Critical couplings of the well e^(−r) + 30e^(−3r), from Birman–Schwinger traces

In the continuum in three dimensions, H = −∇² − g v(r) (ħ = 1, mass ½), with v(r) = e^(−r) + 30e^(−3r). Bound states with ℓ = 0 appear at couplings g₁ < g₂ < …. Bound the first two from the sums Tₙ = Σⱼ gⱼ⁻ⁿ, then repeat for v multiplied by e^(−r) and for v multiplied by r.

Bounds are rounded outwards (lower ones down, upper ones up). Percentages come from the printed numbers.

At zero energy the reduced radial function obeys f″ = −g v f. Starting from f(∞) = 1, it is regular when the Jost function D(g) = f(0) vanishes. In f = Σ(−g)ⁿfₙ, with f₀ = 1, each fₙ₊₁ is v fₙ integrated twice from infinity. With D = Σ(−g)ⁿdₙ:

v f₀ = e^(−r) + 30e^(−3r)
f₁ = e^(−r) + 10e^(−3r)/3
d₁ = 1 + 10/3 = 13/3 ≈ 4.333333
v f₁ = e^(−2r) + 100e^(−4r)/3 + 100e^(−6r)
f₂ = e^(−2r)/4 + 25e^(−4r)/12 + 25e^(−6r)/9
d₂ = 1/4 + 25/12 + 25/9 = 46/9 ≈ 5.111111
v f₂ = e^(−3r)/4 + 115e^(−5r)/12 + 1175e^(−7r)/18 + 250e^(−9r)/3
f₃ = e^(−3r)/36 + 23e^(−5r)/60 + 1175e^(−7r)/882 + 250e^(−9r)/243
d₃ = 1/36 + 23/60 + 1175/882 + 250/243 = 165038/59535 ≈ 2.772117
v f₃ = e^(−4r)/36 + 73e^(−6r)/60 + 5659e^(−8r)/441 + 488125e^(−10r)/11907 + 2500e^(−12r)/81
f₄ = e^(−4r)/576 + 73e^(−6r)/2160 + 5659e^(−8r)/28224 + 19525e^(−10r)/47628 + 625e^(−12r)/2916
d₄ = 1/576 + 73/2160 + 5659/28224 + 19525/47628 + 625/2916 = 1229257/1428840 ≈ 0.8603182
d₅ ≈ 0.1725321, d₆ ≈ 0.02416931

Decimals are shown rounded, and later steps use unrounded values. D is the determinant Π(1 − g/gⱼ) of a positive kernel, so T₁ = d₁, T₂ = d₁T₁ − 2d₂, and so on by Newton's identities:

T₂ = 169/9 − 92/9 = 77/9 ≈ 8.555556
T₃ = 1001/27 − 598/27 + 165038/19845 = 461243/19845 ≈ 23.24228
T₄ = 5996159/59535 − 3542/81 + 2145494/178605 − 1229257/357210 = 223033/3402 ≈ 65.55938
T₅ ≈ 186.1484, T₆ ≈ 529.2342

Positivity means Tₙ^(−1/n) < g₁ < Tₙ₋₁/Tₙ. By Bonferroni's inequalities, the first zero of D cut off at order n is a lower bound for odd n and an upper one for even n. A validated node count gives 0.351613167 < g₁ < 0.351613168, and brackets give each printed bound's relative error, from the middle of that interval.

n | Tₙ^(−1/n) | Tₙ₋₁/Tₙ | zero at order n
1 | 0.230 (35%) | none | 0.230 (35%)
2 | 0.3418 (2.8%) | 0.507 (44%) | none
3 | 0.3504 (0.35%) | 0.369 (4.9%) | 0.3447 (2.0%)
4 | 0.35143 (0.052%) | 0.3546 (0.85%) | 0.35216 (0.16%)
5 | 0.351583 (0.0086%) | 0.35219 (0.16%) | 0.351586 (0.0077%)
6 | 0.3516079 (0.0015%) | 0.35174 (0.036%) | 0.35161416 (0.00028%)

Four traces also define a 2×2 Ritz problem, (T₁ − gT₂)(T₃ − gT₄) = (T₂ − gT₃)², or g² − 4.119185g + 1.329843 = 0. Its roots G₁ ≈ 0.3531113 and G₂ ≈ 3.7661 give g₁ ≤ 0.3532, 1.9 times closer than T₃/T₄, and g₂ ≤ 3.77. Taking G₂⁻⁴ ≈ 0.00497 out of T₄ raises that trace's bound from 0.3514319 to g₁ ≥ 0.3514386, which removes 3.7% of its error. Taking G₁⁻² ≈ 8.0200 out of T₂ gives g₂ ≥ 1.36, which is 18% below the node count's g₂ ≈ 1.6657.

For v multiplied by e^(−r):
v f₀ = e^(−2r) + 30e^(−4r)
f₁ = e^(−2r)/4 + 15e^(−4r)/8
d₁ = 1/4 + 15/8 = 17/8 = 2.125
v f₁ = e^(−4r)/4 + 75e^(−6r)/8 + 225e^(−8r)/4
f₂ = e^(−4r)/64 + 25e^(−6r)/96 + 225e^(−8r)/256
d₂ = 1/64 + 25/96 + 225/256 = 887/768 ≈ 1.154948
v f₂ = e^(−6r)/64 + 35e^(−8r)/48 + 2225e^(−10r)/256 + 3375e^(−12r)/128
f₃ = e^(−6r)/2304 + 35e^(−8r)/3072 + 89e^(−10r)/1024 + 375e^(−12r)/2048
d₃ = 1/2304 + 35/3072 + 89/1024 + 375/2048 = 5195/18432 ≈ 0.2818468
v f₃ = e^(−8r)/2304 + 25e^(−10r)/1024 + 439e^(−12r)/1024 + 5715e^(−14r)/2048 + 5625e^(−16r)/1024
f₄ = e^(−8r)/147456 + e^(−10r)/4096 + 439e^(−12r)/147456 + 5715e^(−14r)/401408 + 5625e^(−16r)/262144
d₄ = 1/147456 + 1/4096 + 439/147456 + 5715/401408 + 5625/262144 = 4499729/115605504 ≈ 0.03892314
T₂ = 289/64 − 887/384 = 847/384 ≈ 2.205729
T₃ = 14399/3072 − 15079/6144 + 5195/6144 = 9457/3072 ≈ 3.078451
T₄ = 160769/24576 − 751289/294912 + 88315/147456 − 4499729/28901376 ≈ 4.437437
Then g² − 8.488585g + 5.391842 = 0, so 0.68900 ≤ g₁ ≤ 0.6916 and, from T₂, 2.95 ≤ g₂ ≤ 7.80.

For v multiplied by r:
v f₀ = r e^(−r) + 30r e^(−3r)
f₁ = (2 + r)e^(−r) + (20/9 + 10r/3)e^(−3r)
d₁ = 2 + 20/9 = 38/9 ≈ 4.222222
v f₁ = (2r + r²)e^(−2r) + (560r/9 + 100r²/3)e^(−4r) + (200r/3 + 100r²)e^(−6r)
f₂ = (7/8 + r + r²/4)e^(−2r) + (785/288 + 215r/36 + 25r²/12)e^(−4r) + (175/162 + 100r/27 + 25r²/9)e^(−6r)
d₂ = 7/8 + 785/288 + 175/162 = 12133/2592 ≈ 4.680941
d₃ ≈ 2.303812, d₄ ≈ 0.6343402
T₂ = 1444/81 − 12133/1296 = 1219/144 ≈ 8.465278
T₃ = 23161/648 − 230527/11664 + 22863871441133/3308121810000 ≈ 22.88975
T₄ ≈ 96.64559 − 39.62547 + 9.727206 − 2.537361 ≈ 64.20997
Then g² − 3.942982g + 1.273768 = 0, so 0.35327 ≤ g₁ ≤ 0.3551 and, from T₂, 1.37 ≤ g₂ ≤ 3.59.

In these two cases node counts give g₁ ≈ 0.68925 and 0.35346, and g₂ ≈ 3.5402 and 1.6387, so g₂/g₁ goes from 4.74 to 5.14 and 4.64. Bargmann's 1/T₁ now falls short of g₁ by 32% and 33%, and T₂^(−1/2) by 2.3% and 2.8%.